The magnetization curve of the spin-½ Heisenberg chain of edge-sharing pentagons

Each cell n ∈ ℤ has spins aₙ, bₙ and cₙ of length ½ (ħ = 1), and

H = H₀ − h Sᶻ_total, with H₀ = Σₙ [aₙ·bₙ₊₁ + 0.5 (bₙ·cₙ + cₙ·aₙ₊₁) + 2 aₙ·bₙ].

Bound M, the ground state's Sᶻ per cell, for h ≥ 0.

Bounds on energies, M and h are rounded outwards (lower ones down, upper ones up). Widths come from the printed bounds.

Let e(h) be the ground-state energy per cell. At h = 1.5, the translates of

K = a₁·b₂ + 0.5 b₁·c₁ + 0.5 c₁·a₂ + a₁·b₁ + a₂·b₂ − 0.6 aᶻ₁ − 0.9 aᶻ₂ − 0.9 bᶻ₁ − 0.6 bᶻ₂ − 1.5 cᶻ₁

add up to H. The lowest sectors of K begin at −1.166 for total Sᶻ = −½ (10 states), −2.3874 for ½ (10), −2.35 for 3/2 (5) and −1.25 for 5/2 (1). So e(1.5) ≥ −2.388.

Below, L ≤ e comes in the same way from clusters of up to ten spins, with the best added operator that cancels between translates. These are separate certificates, which are not printed, and L(1.5) = −2.3287 improves on the bound from K. A matrix-product state with ⟨H₀⟩ ≤ ε and magnetization m (both rounded safely) gives e ≤ U = ε − hm, rounded up. Reversing all spins shows that M ≥ 0 for h > 0. A ground state at h is a trial state at h′, so (h′ − h)M ≤ U(h) − L(h′), and the best h′ on each side gives the last column. A cluster certificate proves M = 1.5 for h > 3.251.

h | ε | m | U | L | proved M
0 | −1.6127 | 0 | −1.6127 | −1.6166 | within ±0.39
0.3 | −1.5766 | 0.5 | −1.7266 | −1.7284 | 0.36 to 0.51
0.6 | −1.5766 | 0.5 | −1.8766 | −1.8784 | 0.4940 to 0.5024
0.9 | −1.5766 | 0.5 | −2.0266 | −2.0285 | 0.4970 to 0.5035
1.2 | −1.5766 | 0.5 | −2.1766 | −2.1786 | 0.4980 to 0.5070
1.5 | −1.5766 | 0.5 | −2.3266 | −2.3287 | 0.49 to 0.63
1.8 | −1.2907 | 0.6711 | −2.4986 | −2.515 | 0.56 to 0.81
2.1 | −1.082 | 0.7784 | −2.7166 | −2.741 | 0.67 to 0.89
2.4 | −0.8589 | 0.8775 | −2.9649 | −2.983 | 0.74 to 1.00
2.7 | −0.5749 | 0.9887 | −3.2443 | −3.264 | 0.87 to 1.11
3 | −0.1449 | 1.139 | −3.5619 | −3.576 | 0.99 to 1.30
3.3 | 1 | 1.5 | −3.95 | −3.95 | 1.5

The trial energy −1.5766 − 0.5h exceeds L(0.3) by at most 0.0018 and L(1.5) by at most 0.0021, so 0.5 − 0.0018/(h − 0.3) ≤ M ≤ 0.5 + 0.0021/(1.5 − h) in between. For 0.6 ≤ h ≤ 1.2, this keeps M within 0.494 to 0.507, where 1/2 is 1/3 of saturation. The trial state at h = 0.3 has, averaged over n, ⟨aᶻₙ⟩ = 0.005, ⟨bᶻₙ⟩ = 0.005, ⟨cᶻₙ⟩ = 0.490, ⟨aₙ·bₙ₊₁⟩ = −0.108, ⟨bₙ·cₙ⟩ = −0.045, ⟨cₙ·aₙ₊₁⟩ = −0.045 and ⟨aₙ·bₙ⟩ = −0.712.

At h = 0.9, the rows 0.3 and 1.5 give (−1.7284 + 2.0266)/0.6 ≤ M ≤ (−2.0266 + 2.3287)/0.6. That interval depends on the cluster (a run of sites in the order a₁, b₁, c₁, a₂, …) as follows.

best of up to three clusters of each length, by the sum of both L | L(0.3) | L(1.5) | M(0.9) | width, as a part of saturation | time
a₁…b₂ | −1.797 | −2.388 | 0.38 to 0.61 | 15% | 0.1 s
a₁…c₂ | −1.783 | −2.382 | 0.40 to 0.60 | 13% | 0.1 s
a₁…a₃ | −1.737 | −2.344 | 0.482 to 0.529 | 3.1% | 0.2 s
a₁…b₃ | −1.7355 | −2.3359 | 0.485 to 0.516 | 2.1% | 0.5 s
a₁…c₃ | −1.7353 | −2.3353 | 0.485 to 0.515 | 2.0% | 1 s
first table (up to 10 spins) | −1.7284 | −2.3287 | 0.4970 to 0.5035 | 0.43% | 11 s

The rounded table can't prove an exactly flat plateau, but it limits how wide one can be. A state of magnetization M has ⟨H₀⟩ ≥ L + hM for every row of the first table. To be a ground state it must lie at or below every trial energy, which is possible only between the fields listed here for chosen values of M.

M | ⟨H₀⟩ ≥ | lowest h | highest h
0 | −1.6166 | 0 | (−1.5766 + 1.6166)/0.5 ≤ 0.08
1/2 | −1.5784 | (−1.5784 + 1.6127)/0.5 ≥ 0.06 | (−1.2907 + 1.5784)/(0.6711 − 0.5) ≤ 1.69
1 | −0.564 | (−0.564 + 0.8589)/(1 − 0.8775) ≥ 2.40 | (−0.1449 + 0.564)/(1.139 − 1) ≤ 3.02